Temple and Schur bounds for Mn₃ as a triangle

Site 1 is Mn⁴⁺ (s = 3/2); sites 2, 3 are Mn³⁺ (s = 2). H = Σ J Sᵢ·Sⱼ over 3 bonds (model values, cm⁻¹):
J = 30 on 1–3
J = 20 on 1–2
J = 12 on 2–3
Bound E(S), the lowest energy of total spin S, and find the ground state's spin.

Bounds are rounded outwards (lower ones down, upper ones up), and the terms of Schur's sum are rounded up. Errors and differences come from the printed numbers.

With S(…) summing spins, H is H₀ = 30 S₁·S₃ + 12 S(1,3)·S₂ plus V = 8 S₁·S₂. If S(1,3) has spin a, H₀ has Kambe's levels ε = 9 a(a+1) + 6 S(S+1) − 182.25. Also 8 S₁·S₂ ≥ −8×(3/2)×(2 + 1) = −36.

By Weyl, a sector's nth level is at least its nth ε − 36; ρ is this bound for n = 2. Its first Kambe state has ⟨H⟩ = η ≥ E, where each bond of V adds J × projection factors × the dot product of the groups it joins. V's squared elements w to other states follow from 6j symbols, and only nonzero ones are listed. Temple gives E ≥ η − Σw/(ρ − η) if η < ρ. The Schur complement gives E ≥ L if L < ρ and Σ w/(ε − 36 − L) ≤ η − L.

S = 3/2, 4 multiplets: a = 1/2 at ε = −153, 3/2 at −126, 5/2 at −81, 7/2 at −18.
  η = −153 + 8×(−1)×(−3/2) = −141, and ρ = −162.
  To a = 3/2 at −126: w = 8²×9/2 = 288
  Temple fails, as η ≥ ρ.
  Schur: L = −171.5 works, as 288/9.5 ≤ 30.32 ≤ 30.5.

S = 1/2, 2 multiplets: a = 3/2 at ε = −144, 5/2 at −99.
  η = −144 + 8×(1/5)×(−9/2) = −151.2, and ρ = −135.
  To a = 5/2 at −99: w = 8²×21/25 = 53.76
  Temple: E ≥ −151.2 − 53.76/16.2 ≥ −154.6.
  Schur: L = −154.1 works, as 53.76/19.1 ≤ 2.82 ≤ 2.9.

S = 5/2, 4 multiplets: a = 1/2 at ε = −123, 3/2 at −96, 5/2 at −51, 7/2 at 12.
  η = −123 + 8×(−1) = −131, and ρ = −132.
  To a = 3/2 at −96: w = 8²×7 = 448
  Temple fails, as η ≥ ρ.
  Schur: L = −152.7 works, as 448/20.7 ≤ 21.65 ≤ 21.7.

Diagonalization certifies −154.8697 ≤ E(3/2) ≤ −154.8696. Errors from that upper end, relative to η − E ≈ −141 + 154.8696 = 13.8696, with Schur and Ritz keeping the lowest Kambe states exactly:
  Weyl: ≥ −189 (246%)
  1 state: ≥ −171.5 (120%), ≤ −141 (100%)
  2 states: ≥ −155.52 (4.7%), ≤ −153.6 (9.2%)
  3 states: ≥ −154.8704 (<0.01%), ≤ −154.856 (0.098%)

For other spins Weyl gives E(7/2) ≥ −90 from a = 3/2, E(9/2) ≥ 9 from a = 5/2, E(11/2) ≥ 138 from a = 7/2. So S = 3/2 is lowest, by between −154.1 + 154.8696 = 0.7696 and −151.2 + 154.8697 = 3.6697 cm⁻¹.